Certifying the spin gap of 1H-1,2,4-triazole in the Hubbard model

The molecule is C₂H₃N₃, with the SMILES c1nc[nH]n1. Its five heavy atoms, numbered in that order, have one π orbital each, and the five bonds are 1–2–3–4–5 and 1–5. The Hamiltonian is H = −t Σ hᵢⱼ + Σ εᵢnᵢ + U Σ nᵢ↑nᵢ↓, where hᵢⱼ = Σσ (c†ᵢσ cⱼσ + h.c.) hops along a bond. Here t = 1 and U = 2, so energies are in units of t. The site energy εᵢ is −0.5 on nitrogens 2 and 5, −2.5 on nitrogen 4, and 0 elsewhere.

For six π electrons in this finite lattice model, E(S) is the lowest energy with total spin S. Which spin lies lowest, and by how much?

Bounds are rounded outwards (lower ones down, upper ones up). Gaps and percentages come from the rounded numbers.

The Hückel levels are −3.291, −1.567, −0.892, 0.861 and 1.389, so six free electrons close a shell below a gap of 1.753. Atom by atom, the frontier orbitals are (0.37, −0.35, −0.51, −0.11, 0.68) at −0.892 and (0.36, 0.21, −0.65, 0.35, −0.52) at 0.861.

S | multiplets | free electrons | E(S) ≤ (numerical eigenvector)
0 | 50 | −11.50 | −7.972
1 | 45 | −9.75 | −6.676
2 | 5 | −6.79 | −4.790

The trial states suggest Δ = E(1) − E(0) ≈ 1.296, but a positive lower bound on Δ needs a lower bound on E(1) above −7.972. We minimize ⟨H⟩ over moments for which ⟨A†B⟩ is a positive semidefinite matrix, and verify the dual solution in interval arithmetic. The sector enters as ⟨A†Z⟩ = 0 for Z = Σnᵢ − 6 and the total Sᶻ − S and S⁺, which annihilate a multiplet's top state. Operators that lead to an impossible sector are set to annihilate the state. Rung 0 draws A and B from 1, cᵢσ, nᵢ, nᵢ↑nᵢ↓, cᵢ↑cᵢ↓ and the spins Sᵢ, and each later rung adds a family, all together with adjoints, spin-rotated images and i ↔ j.

rung | added | moments | seconds | E(0) ≥ | E(1) ≥ | Δ ≥ | Δ ≤
0 | – | 80 and 145 | 0.1 | −9.447 | −7.727 | 0.245 | 2.771
1 | nᵢ↓cᵢ↑ on the 5 atoms | 110 and 205 | 0.1 | −8.079 | −6.872 | 1.100 | 1.403
2 | Sᶻᵢcⱼ↑ + S⁻ᵢcⱼ↓ on the 5 bonds | 205 and 410 | 0.5 | −8.000 | −6.717 | 1.255 | 1.324
3 | Sᶻᵢcₖ↑ + S⁻ᵢcₖ↓ on the 5 pairs i, k two bonds apart | 320 and 715 | 1.7 | −7.984 | −6.699 | 1.273 | 1.308
4 | c†ᵢσ cⱼσ′ and cᵢσ cⱼσ′ on the 5 bonds | 390 and 905 | 2.8 | −7.984 | −6.692 | 1.280 | 1.308
5 | nᵢcⱼ↑ on the 5 bonds | 525 and 1200 | 5.3 | −7.980 | −6.683 | 1.289 | 1.304

Rung 0 is the first to prove Δ > 0, and the last bracket is 1.2% as wide as the expected gap. For the other spins, a certified diagonalization gives E(2) ≥ −4.791. So the ground state is a singlet, and these bounds put every other spin at least 1.289 higher. Here the sectors are small enough for verified Cholesky factorizations of H − E. With the numerical eigenvectors they give −7.9730 ≤ E(0) ≤ −7.9729 and −6.6766 ≤ E(1) ≤ −6.6765, so 1.2963 ≤ Δ ≤ 1.2965. The differences of each rung's two lower bounds, 1.207, 1.283, 1.285, 1.292 and 1.297 from rung 1 on, are only estimates. At rung 5, a rotation-invariant mixture with only ⟨S²⟩ ≥ 2 has 525 moments and gives E(1) ≥ −7.069, a loss of 0.386. Keeping Sᶻ = 1 but dropping the condition on S⁺ gives −6.683, with no loss at these digits.

Some uncertified moments at rung 5, beside the trial states', are:

moment | S = 0, optimum | S = 0, trial | S = 1, optimum | S = 1, trial
⟨Sᶻ₁⟩ | 0.000 | 0.000 | 0.124 | 0.123
⟨Sᶻ₂⟩ | 0.000 | 0.000 | 0.053 | 0.047
⟨Sᶻ₃⟩ | 0.000 | 0.000 | 0.361 | 0.363
⟨Sᶻ₄⟩ | 0.000 | 0.000 | 0.080 | 0.079
⟨Sᶻ₅⟩ | 0.000 | 0.000 | 0.383 | 0.388
⟨h₁₂⟩ | 1.098 | 1.096 | 1.453 | 1.472
⟨h₁₅⟩ | 1.462 | 1.467 | 0.578 | 0.567
⟨h₂₃⟩ | 1.429 | 1.435 | 0.768 | 0.770
⟨h₃₄⟩ | 0.969 | 0.968 | 0.464 | 0.457
⟨h₄₅⟩ | 0.849 | 0.848 | 0.543 | 0.537
electrons per orbital at −1.567 | 1.961 | 1.962 | 1.895 | 1.903
electrons per orbital at −0.892 | 1.919 | 1.923 | 1.045 | 1.036
electrons per orbital at 0.861 | 0.081 | 0.079 | 0.953 | 0.962
electrons per orbital at 1.389 | 0.054 | 0.052 | 0.115 | 0.106